Closed-form bounds for an open chain of 11 sites in the Hubbard model

The 11 sites have one orbital each, and the 10 bonds are 1–2–…–11. The Hamiltonian is H = −t Σ hᵢⱼ + U Σ nᵢ↑nᵢ↓, where hᵢⱼ = Σσ (c†ᵢσ cⱼσ + h.c.) hops along a bond. Here t = 1 and U = 2.4, so energies are in units of t.

We bracket E₀, the lowest energy of this finite lattice model with 11 electrons, from the bond graph and its spectrum. Working figures are rounded, while bounds come from interval arithmetic.

Bounds are rounded outwards (lower ones down, upper ones up), and working figures to the nearest. Gaps and percentages come from the printed bounds, and a percentage after “at least” is rounded down.

The graph is bipartite, with the six sites 1, 3, 5, 7, 9 and 11 on one sublattice and five on the other, so by Lieb's theorem the ground state has spin 1/2. Its adjacency matrix A has one zero eigenvalue, and the others are ±x, where y = x² solves y⁵ − 10y⁴ + 36y³ − 56y² + 35y − 6 = 0. So x = 1.93185, 1.73205, 1.41421, 1 and 0.51764. Dropping the repulsion gives E₀ ≥ −2Σx ≥ −13.192.

Langer and Mattis's bound splits H − 6.6 by spin, into two copies of Tσ + 0.6Σsᵢ(nᵢσ − ½), where Tσ is one spin's hopping and sᵢ = 2nᵢ,−σ − 1 = ±1 is conserved. With s the diagonal matrix of those signs, each is at least −½tr√(A² + 0.36 − 0.6(As + sA)). Changing sign on one sublattice reverses only the last term, so by concavity it can be dropped:
E₀ ≥ 6.6 − tr√(A² + 0.36) ≈ 6.6 − 2(2.0229 + 1.8330 + 1.5362 + 1.1662 + 0.7924) − 0.6 = −8.7014, and the certified bound is E₀ ≥ −8.702.

Counting closed walks avoids the eigenvalues. From tr A² = 20, Jensen's inequality gives E₀ ≥ 6.6 − 11√(20/11 + 0.36) ≥ −9.635. The graph has 10 bonds, nine two-bond paths and eight three-bond paths, so tr A⁴ = 2×10 + 4×9 = 56 and tr A⁶ = 2×10 + 12×9 + 6×8 = 176. The Gauss rule with these moments of y = x² has nodes at the roots of 9y² − 34y + 16, 0.551 and 3.227, with weights 5.791 and 5.209. It can only overestimate √(y + 0.36), whose fourth derivative is negative, so E₀ ≥ −8.793, which recovers 90% of the 0.933 that Jensen lost.

For upper bounds, let the two spins fill the negative levels of −A with opposite staggered potentials ±Δ. At Δ = 0.6, with ω = √(x² + Δ²), each eigenvalue ±x contributes −x²/ω to the hopping energy and Δ/ω to the total staggered moment.

x | eigenvalues | ω | x²/ω | Δ/ω
1.93185 | 2 | 2.02288 | 1.84492 | 0.29661
1.73205 | 2 | 1.83303 | 1.63663 | 0.32733
1.41421 | 2 | 1.53623 | 1.30188 | 0.39057
1.00000 | 2 | 1.16619 | 0.85749 | 0.51450
0.51764 | 2 | 0.79243 | 0.33814 | 0.75716
0.00000 | 1 | 0.60000 | 0.00000 | 1.00000

The hopping energy is −11.95812, and the moment per site is m = 0.506576. Each site's double occupancy is (1 − mᵢ²)/4, and uneven moments only lower the total, so this spin-density wave's repulsion is at most 6.6(1 − m²) ≈ 4.90631, and E₀ ≤ −7.051. A self-consistent unrestricted determinant reaches −7.083, with |n↑ − n↓| = 0.67 (1, 11), 0.50 (3, 9), 0.48 (5, 7), 0.47 (4, 6, 8) and 0.45 (2, 10) on the sites in brackets.

A product of singlets puts the two-electron ground state on 2–3, 4–5, 6–7, 8–9 and 10–11 (1.2 − √5.44 = −1.1324 each), and leaves one electron on site 1. The other five bonds average to zero, so E₀ ≤ −5.661.

With the unrestricted determinant, −8.702 ≤ E₀ ≤ −7.083, a gap of 23% of that state's binding energy from separate sites. A Lanczos vector over 213,444 determinants reaches −7.986, so at least 55% of that gap is on the upper side. Redoing the closed-form constructions at other U gives:

U | E₀ ≥ | ≤ spin-density wave | ≤ product of singlets | gap to the best of these
0.5 | −12.015 | −11.829 | −8.827 | 1.6%
1 | −10.980 | −10.480 | −7.807 | 4.8%
2 | −9.273 | −7.922 | −6.180 | 17%
4 | −6.896 | −4.700 | −4.142 | 47%
8 | −4.356 | −2.461 | −2.360 | 77%
16 | −2.401 | −1.245 | −1.231 | 93%